The saturation field of the Hubbard model on a two-dimensional net with four-rings, 10-rings and four sites per cell

Spin-½ electrons move on an infinite two-dimensional lattice with sites A, B, C and D in each cell. Each cell's bonds, with the far end's cell offset in brackets, are of five types:
  α: A–B, A–B(1,1)
  β: B–D
  γ: C–D
  δ: B–C(0,1)
  ζ: D–D(0,1)
Coordination numbers are 2 for A and C, and 4 for B and D.

  H = −Σ_bonds t T_ij + Σ_sites (U/2) q_i²,

with T_ij = Σ_σ (c†_iσ c_jσ + h.c.) and q_i = n_i − 1. Here t = 1 and U = 16. There is n = 1 electron per site. A field adds −ω times the total Sᶻ. What is the least ω = ω_c at which the state with all spins up is a ground state?

Bounds are rounded outwards (lower ones down, upper ones up), and Lanczos's values of Δ up. Percentages come from the printed bounds.

A lower bound on ω_c. The polarized state cannot hop, and is an eigenstate of H with energy 0 per site. If one flipped spin changes H by Δ, a dilute gas of them wins for ω < −Δ. Apply S⁻_A − 2 S⁻_B − S⁻_C + 3 S⁻_D, summed over the cells R with phase exp(ik·R) at k = (π, π). Lanczos's recursion from this state has the diagonal elements 0, 16, ≈15.978, ≈15.335, ≈8.7712 and squared couplings 208/15, 10259/780, ≈9.8805, ≈20.665. Numbers marked ≈ are rounded from exact fractions, which the later steps use. Two vectors give Δ = 8 − √(64 + 208/15) ≤ −0.8242, and further ones −0.8622, −0.8637 and −0.8640.
A larger basis has every configuration, up to translation, that H reaches in a few steps from a flip within one site. With 150 of them, the lowest Δ is about −0.688 at k = (0, 0), −0.700 at (0, π/2), −0.846 at (0, π), −0.788 at (2π/3, −2π/3), −0.758 at (2π/3, 2π/3), −0.567 at (π, 0) and −0.866 at (π, π). At k = (π, π) the proved bounds are:
steps | configurations | ω_c is at least
1 | 16 | 0.8258
2 | 40 | 0.8644
3 | 80 | 0.8657
4 | 150 | 0.8658
Going on to 758 configurations adds nothing at this precision.
The flip can also fall apart. A hole at k = (π, π) changes H by at most 4.7226, and a distant down electron at k = (0, 0) by at most 4.7226, which together prove nothing.

An upper bound. Spread the terms of one cell of H − ωSᶻ over equivalent places in a cluster operator h, or in several (I, II, …). The whole is then a positive sum of symmetric copies of these, so if all spins up is lowest in each, it is an exact ground state. The table has the least ω for which this was proved, with each type of term's total shared equally and with the shares optimized. In equal sharing, each of several clusters counts once for every symmetric copy that it has per cell. Sites are named by position, so B10 is site B of cell (1,0).
row | sites | bonds | equal weights | optimized | excess over 0.8658 | seconds
(a) | B00 C00 D00; A00 B00 C01; B00 D00 D01 | 1β 1γ; 1α 1δ; 1β 1ζ | 2.211 | 1.696 | 96% | 0.2
(b) | B00 C01 D01; A00 B00 D00; D00 C01 D01 | 1γ 1δ; 1α 1β; 1γ 1ζ | 5.009 | 1.620 | 87% | 0.4
(c) | B00 D00 C01 D01; A00 B00 D00 C01 | 1β 1γ 1δ 1ζ; 1α 1β 1δ | 4.600 | 1.428 | 65% | 0.3
(d) | B00 D00 C01 D01; A00 B00 C01 D01 | 1β 1γ 1δ 1ζ; 1α 1γ 1δ | 4.600 | 1.550 | 79% | 0.3
(e) | A00 B00 D00 C01 D01 | 1α 1β 1γ 1δ 1ζ | 1.404 | 1.397 | 61% | 0.1
(f) | A00 B00 C00 D00 C01 D01 | 1α 1β 2γ 1δ 1ζ | 1.429 | 1.322 | 53% | 0.7
(g) | A00 A11 B11 D11 C12 D12 | 2α 1β 1γ 1δ 1ζ | 1.368 | 1.366 | 58% | 0.4
(h) | A00 A11 B11 C11 D11 C12 D12 | 2α 1β 2γ 1δ 1ζ | 1.374 | 1.286 | 49% | 2
(i) | A00 B00 A11 B11 D11 C12 D12 | 3α 1β 1γ 1δ 1ζ | 1.792 | 1.356 | 57% | 3

Row (a), with sites numbered from 1 as listed, has bonds β 13, γ 23 in I, α 12, δ 23 in II and β 12, ζ 23 in III. At ω = 1.7, take
  h on I = −T_23 + 7.327 q_2² − 0.051 q_3² − 0.001 Sᶻ_1 − 0.86 Sᶻ_2 − 0.362 Sᶻ_3.
  h on II = −2 T_12 − T_23 + 8 q_1² + 5.658 q_2² + 0.673 q_3² − 1.7 Sᶻ_1 − 1.25 Sᶻ_2 − 0.84 Sᶻ_3.
  h on III = −T_12 − T_23 + 2.342 q_1² + 8.177 q_2² − 0.126 q_3² − 0.449 Sᶻ_1 − 0.842 Sᶻ_2 − 0.496 Sᶻ_3.
All spins up has −0.6115, −1.895 and −0.8935. With Sᶻ lower by ½, 1, 3/2, … the lowest levels exceed that by about 0.0005, 0.001, 0.002, 0.003, 0.85, 1.22 on I; 0.89, 0.003, 1.25, 1.06, 3.82, 3.79 on II; 0.0002, 0.002, 0.18, 0.38, 1.29, 1.79 on III. So ω_c ≤ 1.7. The table's 1.696 has a separate certificate, not shown, with less rounded coefficients.

Row (b) has bonds γ 23, δ 12 in I, α 12, β 23 in II and γ 23, ζ 13 in III. At ω = 1.63, take
  h on I = −0.529 T_23 − T_12 + 0.52 q_1² + 8.141 q_2² − 0.016 q_3² − 0.328 Sᶻ_1 − 1.27 Sᶻ_2 − 0.112 Sᶻ_3.
  h on II = −2 T_12 − T_23 + 8 q_1² + 7.48 q_2² − 0.1 q_3² − 1.63 Sᶻ_1 − 1.302 Sᶻ_2 − 0.464 Sᶻ_3.
  h on III = −0.471 T_23 − T_13 − 0.141 q_2² + 1.773 q_1² + 6.343 q_3² − 0.36 Sᶻ_2 − 0.477 Sᶻ_1 − 0.577 Sᶻ_3.
All spins up has −0.855, −1.698 and −0.707. The levels exceed that by about 0.002, 0.003, 0.06, 0.10, 1.59, 1.71 on I; 0.002, 0.005, 0.46, 0.82, 2.92, 3.40 on II; 0.003, 0.002, 0.05, 0.35, 1.06, 1.41 on III. So ω_c ≤ 1.63. The table's 1.620 has a separate certificate.

Row (e) has bonds α 12, β 23, γ 45, δ 24, ζ 35. At ω = 1.4, take
  h = −2 T_12 − T_23 − T_45 − T_24 − T_35 + 8 q_1² + 8 q_2² + 8 q_4² + 5.167 q_3² + 2.833 q_5² − 1.4 Sᶻ_1 − 1.4 Sᶻ_2 − 1.4 Sᶻ_4 − 0.701 Sᶻ_3 − 0.699 Sᶻ_5.
All spins up has −2.8. The levels exceed that by about 2.62, 0.002, 2.89, 0.39, 3.63, 1.46, 5.01, 3.08, 7.49, 5.60. So ω_c ≤ 1.4. The table's 1.397 has a separate certificate.

Row (f) has bonds α 12, β 24, γ 34 56, δ 25, ζ 46. At ω = 1.33, take
  h = −2 T_12 − T_24 − 0.68 T_34 − 0.32 T_56 − T_25 − T_46 + 8 q_1² + 8 q_2² + 3.051 q_3² + 4.949 q_5² + 8.128 q_4² − 0.128 q_6² − 1.33 Sᶻ_1 − 1.33 Sᶻ_2 − 0.512 Sᶻ_3 − 0.818 Sᶻ_5 − 0.785 Sᶻ_4 − 0.545 Sᶻ_6.
All spins up has −2.66. The levels exceed that by about 0.002, 0.005, 0.17, 0.29, 0.59, 0.76, 1.44, 1.63, 2.33, 2.87, 4.77, 5.32. So ω_c ≤ 1.33. The table's 1.322 has a separate certificate.

Row (h) is best, and equal weights reach only 1.368. Result: 0.8658 ≤ ω_c ≤ 1.286. So no larger complex can lie more than 0.4202 per flip below the best of the trial states. The upper bound comes from row (h), by a separate certificate that is not shown.